The magnetization curve of a spin-½ Heisenberg strip with two sites, one triangle and one square per cell

Each cell n ∈ ℤ has spins aₙ and bₙ of length ½ (ħ = 1), and

H = H₀ − h Sᶻ_total, with H₀ = Σₙ [0.75 (aₙ·bₙ + bₙ·aₙ₊₁) + aₙ·aₙ₊₁ + bₙ·bₙ₊₂].

Bound M, the ground state's Sᶻ per cell, for h ≥ 0.

Bounds on energies, M and h are rounded outwards (lower ones down, upper ones up). Widths come from the printed bounds.

Let e(h) be the ground-state energy per cell. At h = 2.25, the translates of

K = 0.45 a₂·b₂ + 0.3 a₃·b₃ + 0.3 b₁·a₂ + 0.45 b₂·a₃ + a₂·a₃ + b₁·b₃ − 1.125 aᶻ₂ − 1.125 aᶻ₃ − 0.9 bᶻ₁ − 0.45 bᶻ₂ − 0.9 bᶻ₃

add up to H. The lowest sectors of K begin at −1.316 for total Sᶻ = −½ (10 states), −1.765 for ½ (10), −1.775 for 3/2 (5) and −1.375 for 5/2 (1). So e(2.25) ≥ −1.775.

Below, L ≤ e comes in the same way from clusters of up to eleven spins, with optimized weights. These are separate certificates, which are not printed, and L(2.25) = −1.615 improves on the bound from K. A matrix-product state with ⟨H₀⟩ ≤ ε and magnetization m (both rounded safely) gives e ≤ U = ε − hm, rounded up. Reversing all spins shows that M ≥ 0 for h > 0. A ground state at h is a trial state at h′, so (h′ − h)M ≤ U(h) − L(h′), and the best h′ on each side gives the last column. A cluster certificate proves M = 1 for h > 2.980.

h | ε | m | U | L | proved M
0 | −0.9342 | 0.0001 | −0.9342 | −1.025 | within ±0.21
0.25 | −0.9278 | 0.0526 | −0.9409 | −1.034 | 0 to 0.27
0.5 | −0.9069 | 0.1081 | −0.9609 | −1.056 | 0 to 0.33
0.75 | −0.8699 | 0.1672 | −0.9953 | −1.091 | 0 to 0.38
1 | −0.8092 | 0.2362 | −1.0454 | −1.142 | 0.02 to 0.44
1.25 | −0.7319 | 0.3065 | −1.115 | −1.21 | 0.08 to 0.49
1.5 | −0.6963 | 0.3333 | −1.1962 | −1.286 | 0.14 to 0.56
1.75 | −0.5511 | 0.4198 | −1.2857 | −1.372 | 0.19 to 0.66
2 | −0.3696 | 0.5169 | −1.4034 | −1.482 | 0.26 to 0.72
2.25 | −0.1098 | 0.6377 | −1.5446 | −1.615 | 0.34 to 0.78
2.5 | 0.0769 | 0.7165 | −1.7143 | −1.776 | 0.46 to 0.83
2.75 | 0.3113 | 0.8056 | −1.9041 | −1.942 | 0.57 to 0.89
3 | 0.875 | 1 | −2.125 | −2.125 | 1

The trial magnetization rises at every step of this grid until it saturates.

At h = 1.5, the rows 0.75 and 2.25 give (−1.091 + 1.1962)/0.75 ≤ M ≤ (−1.1962 + 1.615)/0.75. That interval depends on the cluster (a run of sites in the order a₁, b₁, a₂, …) as follows. The row b₁…b₃ beats the −1.775 of K on the same cluster, because K has simple weights in place of the optimal ones.

best of up to three clusters of each length, by the sum of both L | L(0.75) | L(2.25) | M(1.5) | width, as a part of saturation | time
b₁…b₃ | −1.501 | −1.767 | 0 to 0.77 | 77% | 0.07 s
a₁…b₃ | −1.347 | −1.73 | 0 to 0.72 | 72% | 0.1 s
a₁…a₄ | −1.304 | −1.717 | 0 to 0.70 | 70% | 0.2 s
a₁…b₄ | −1.303 | −1.717 | 0 to 0.70 | 70% | 0.4 s
b₁…b₅ | −1.113 | −1.628 | 0.11 to 0.58 | 47% | 0.5 s
a₁…b₅ | −1.102 | −1.621 | 0.12 to 0.57 | 45% | 2 s
first table (up to 11 spins) | −1.091 | −1.615 | 0.14 to 0.56 | 42% | 2 s

The rounded table can't prove an exactly flat plateau, but it limits how wide one can be. A state of magnetization M has ⟨H₀⟩ ≥ L + hM for every row of the first table. To be a ground state it must lie at or below every trial energy, which is possible only between the fields listed here for chosen values of M.

M | ⟨H₀⟩ ≥ | lowest h | highest h
0 | −1.025 | 0 | (−0.8092 + 1.025)/0.2362 ≤ 0.92
1/2 | −0.482 | (−0.482 + 0.7319)/(0.5 − 0.3065) ≥ 1.29 | (0.0769 + 0.482)/(0.7165 − 0.5) ≤ 2.59